Weighted clusters for the spin-1 bilinear-biquadratic model on the square-octagon lattice with the diameters of its octagons, J = (1, 1, 1), b = 0.8

Spins 1 sit on the infinite square-octagon lattice with the diameters of its octagons. Its 2D cell has four sites (A1 to A4), and A4(0,−1) is A4 shifted by (0,−1) cells. Each cell's ten bonds form three symmetry classes:
class 1, J₁ = 1: A1–A2, A1–A3, A2–A4, A3–A4 (making squares)
class 2, J₂ = 1: A1–A4(0,−1), A2–A3(1,0) (making dimers)
class 3, J₃ = 1: A1–A4(1,−1), A1–A4(−1,−1), A2–A3(1,1), A2–A3(1,−1) (diameters, making chains)
H = Σ J [Sᵢ·Sⱼ + b (Sᵢ·Sⱼ)²] counts each bond once, with b = 0.8 and ħ = 1. Bound the ground-state energy per site, e.

Bounds are rounded outwards (lower ones down, upper ones up), and a tiny safety margin can shift even round values. Unless stated otherwise, gaps and percentages come from the printed numbers.

Let c₁, c₂, c₃ be the means of ⟨S·S⟩ over each class and q₁, q₂, q₃ those of ⟨(S·S)²⟩ over each class. Then e = c₁ + 0.5 c₂ + c₃ + 0.8 q₁ + 0.4 q₂ + 0.8 q₃. One bond has S·S = −2, −1, 1 at total spin 0, 1, 2, with levels 1.2, −0.2, 1.8. Term by term, e ≥ −(5/2) × 0.2 = −0.5000.

Any state bounds e from above. These repeat a unit along the given cell vectors, perhaps with commuting or disjoint gates on top, so that interval arithmetic can evaluate them on the infinite lattice.
optimized unit | repeated by | e ≤
16 unentangled spins | (2,0) (0,2) | 1.5952
two 10-site and one 4-site cluster | (2,0) (0,3) | 1.3810
two 10-site and one 4-site cluster joined by seven 3-site and one 2-site gate | (2,0) (0,3) | 1.2951

For Anderson's cluster bound, spread one cell's total couplings, 4 for c₁, 2 for c₂, 4 for c₃, 3.2 for q₁, 1.6 for q₂ and 3.2 for q₃, over the matching terms in a cluster, to make an operator W. Averaged over its symmetry copies, ⟨W⟩ = 4e in the ground state, so e ≥ λ/4 for its lowest eigenvalue λ. The weights can be tuned, and other terms added with weights that cancel over equivalent places, since neither changes that average. These are five of 38 clusters tried with tuned weights, each the best trade-off of bound and simplicity in its size range, except IV, picked as a weaker contrast:
I, A1 with its five neighbours: A1, A4(0,−1), A2, A3, A4(1,−1), A4(−1,−1)
II, A1 with its five neighbours and one further site: A1, A4(0,−1), A2, A3, A4, A4(1,−1), A4(−1,−1)
III, A1 with its five neighbours and two further sites: A1, A4(0,−1), A2, A3, A4(1,−1), A4(−1,−1), A2(−1,−1), A3(1,−1)
IV, a square with four of its twelve neighbours: A1, A2, A3(1,−1), A4(1,−1), A1(1,0), A2(0,−1), A3(1,0), A4(0,−1)
V, A1 with its five neighbours and four further sites: A1, A4(0,−1), A2, A3, A4(1,−1), A4(−1,−1), A2(−1,−1), A3(1,−1), A1(1,0), A1(−1,0)

The table has certified lower bounds on e, with the number of free weights in brackets. The gap is from a row's best bound to the best trial state's energy, relative to 1.3716, that state's depth below the infinite-temperature energy 8/3.
cluster | sites | bonds by class | equal weights | tuned weights | added pair terms | added four-site terms | gap | seconds
I | 6 | 2+1+2 | 0.8700 | none free | none free | none free | 31% | <0.1
II | 7 | 4+1+2 | 0.5701 | 0.8700 (2) | 0.8769 (4) | none free | 30% | 0.4
III | 8 | 4+1+4 | 0.5619 | 0.8705 (4) | 0.8834 (8) | none free | 30% | 0.9
IV | 8 | 4+4+4 | 0.7920 | none free | none free | none free | 37% | <0.1
V | 10 | 4+3+6 | 0.6375 | 0.8841 (8) | 0.9007 (20) | not run | 29% | 30
On V, tuned weights close 38% of the gap from 0.6375 and added pair terms 2.5%. The 7 sites of II beat the 8 of IV by 0.0849.

Number the sites of V from 1 to 10. Each row's terms share its weight evenly.
for | terms | equal weight | mean in a ground state of that W | tuned weight
c₁ | 1–3, 1–4 | 2 | −0.912 | 3.79
c₁ | 5–8, 6–7 | 2 | −0.918 | 0.21
c₂ | 1–2 | 2/3 | −0.239 | 1.84
c₂ | 5–9, 6–10 | 4/3 | −0.806 | 0.16
c₃ | 1–5, 1–6 | 4/3 | −0.265 | 3.61
c₃ | 2–9, 2–10 | 4/3 | −0.771 | 0.11
c₃ | 3–8, 4–7 | 4/3 | −0.449 | 0.28
q₁ | 1–3, 1–4 | 1.6 | 1.072 | 3.03
q₁ | 5–8, 6–7 | 1.6 | 1.073 | 0.17
q₂ | 1–2 | 8/15 | 1.334 | 1.51
q₂ | 5–9, 6–10 | 16/15 | 1.150 | 0.09
q₃ | 1–5, 1–6 | 16/15 | 1.315 | 2.9
q₃ | 2–9, 2–10 | 16/15 | 1.190 | 0.11
q₃ | 3–8, 4–7 | 16/15 | 1.298 | 0.19
Equal weights let c₃ be −0.771 on 2–9 but −0.265 on the equivalent 1–5. Tuning gives these two terms the weights 0.055 and 1.8, and both means become −0.637 in a mixture of the tuned W's lowest states. For total Sᶻ = 0, 1, 2, 3, 4, W's lowest levels are 3.5364, 3.5364, 3.5364, 3.5648, 3.6036, and no other sector goes below the least of them. With these rounded weights, interval Cholesky factorization proves W ≥ 3.5364, so e ≥ 0.8841.

That optimum still tells apart operators that the lattice makes equivalent. Added terms equalize the sets (a), (b) and (c) in turn, each the best of up to four tried, using seven of the twelve further free weights.
set | added terms | mean just before its turn | weight
(a) | S·S on 1–7, 1–8 | 0.129 | −0.11
(a) | S·S on 3–5, 4–6 | 0.586 | 0.11
(b) | (S·S)² on 2–3, 2–4 | 1.161 | −0.11
(b) | (S·S)² on 2–7, 2–8 | 1.350 | 0.04
(b) | (S·S)² on 3–9, 4–10 | 1.338 | 0.08
(b) | (S·S)² on 7–10, 8–9 | 1.234 | −0.01
(c) | S·S on 2–3, 2–4 | −0.057 | 0.02
(c) | S·S on 2–7, 2–8 | −0.088 | −0.02
(c) | S·S on 3–9, 4–10 | 0.053 | 0.05
(c) | S·S on 7–10, 8–9 | −0.364 | −0.05
The 14 earlier weights are now 3.71, 0.29, 1.82, 0.18, 3.52, 0.13, 0.35, 2.91, 0.29, 1.45, 0.15, 2.84, 0.12, 0.24. With this rounding, W ≥ 3.5844, so e ≥ 0.8961, a gain of 0.012. With unrounded weights, the three steps bring 56%, 23% and 21% of the gain. The table's 0.9007 comes from a separate certificate, with all 20 free weights tuned to seven decimals.

The best lower bound is the table's entry for V with added pair terms, whose certificate isn't printed. So 0.9007 ≤ e ≤ 1.2951, which is 0.3001 to 0.6945 below the unentangled state's 1.5952. Diagonalizing 12 sites with periods (1,1) (1,−2) gives an uncertified 1.2607.
uncertified mean | optimum of cluster V | best trial state | difference × coefficient in e
c₁ | −0.6941 | −0.7093 | −0.0152
c₂ | −0.6209 | −0.8379 | −0.1085
c₃ | −0.5990 | −0.7068 | −0.1078
q₁ | 1.2162 | 1.5263 | 0.2481
q₂ | 1.2521 | 1.4806 | 0.0914
q₃ | 1.2882 | 1.6460 | 0.2862
The last column adds up to 0.3942, which differs from cluster V's gap of 0.3944 owing to rounding.

Retuning cluster III, without added terms, at other values of b gives these bounds, beside some of its uncertified means:
b | e ≥ | q₁ | q₂ | q₃
0.2 | −1.9006 | 2.17 | 2.17 | 2.17
0.4 | −0.8325 | 2.10 | 2.08 | 2.10
0.6 | 0.1648 | 1.64 | 1.03 | 1.64
1 | 1.4999 | 1.20 | 1.06 | 1.19
1.2 | 2.0142 | 1.03 | 1.00 | 1.03
1.6 | 3.0333 | 1.02 | 1.00 | 1.02
Used as a trial state at another b, the original ground state has energy e + (q₁ + 0.5 q₂ + q₃)(b − 0.8), which can't be below that row's bound. Since e ≤ 1.2951, b = 0.4 gives q₁ + 0.5 q₂ + q₃ ≤ (−0.8325 − 1.2951)/(−0.4) ≤ 5.319.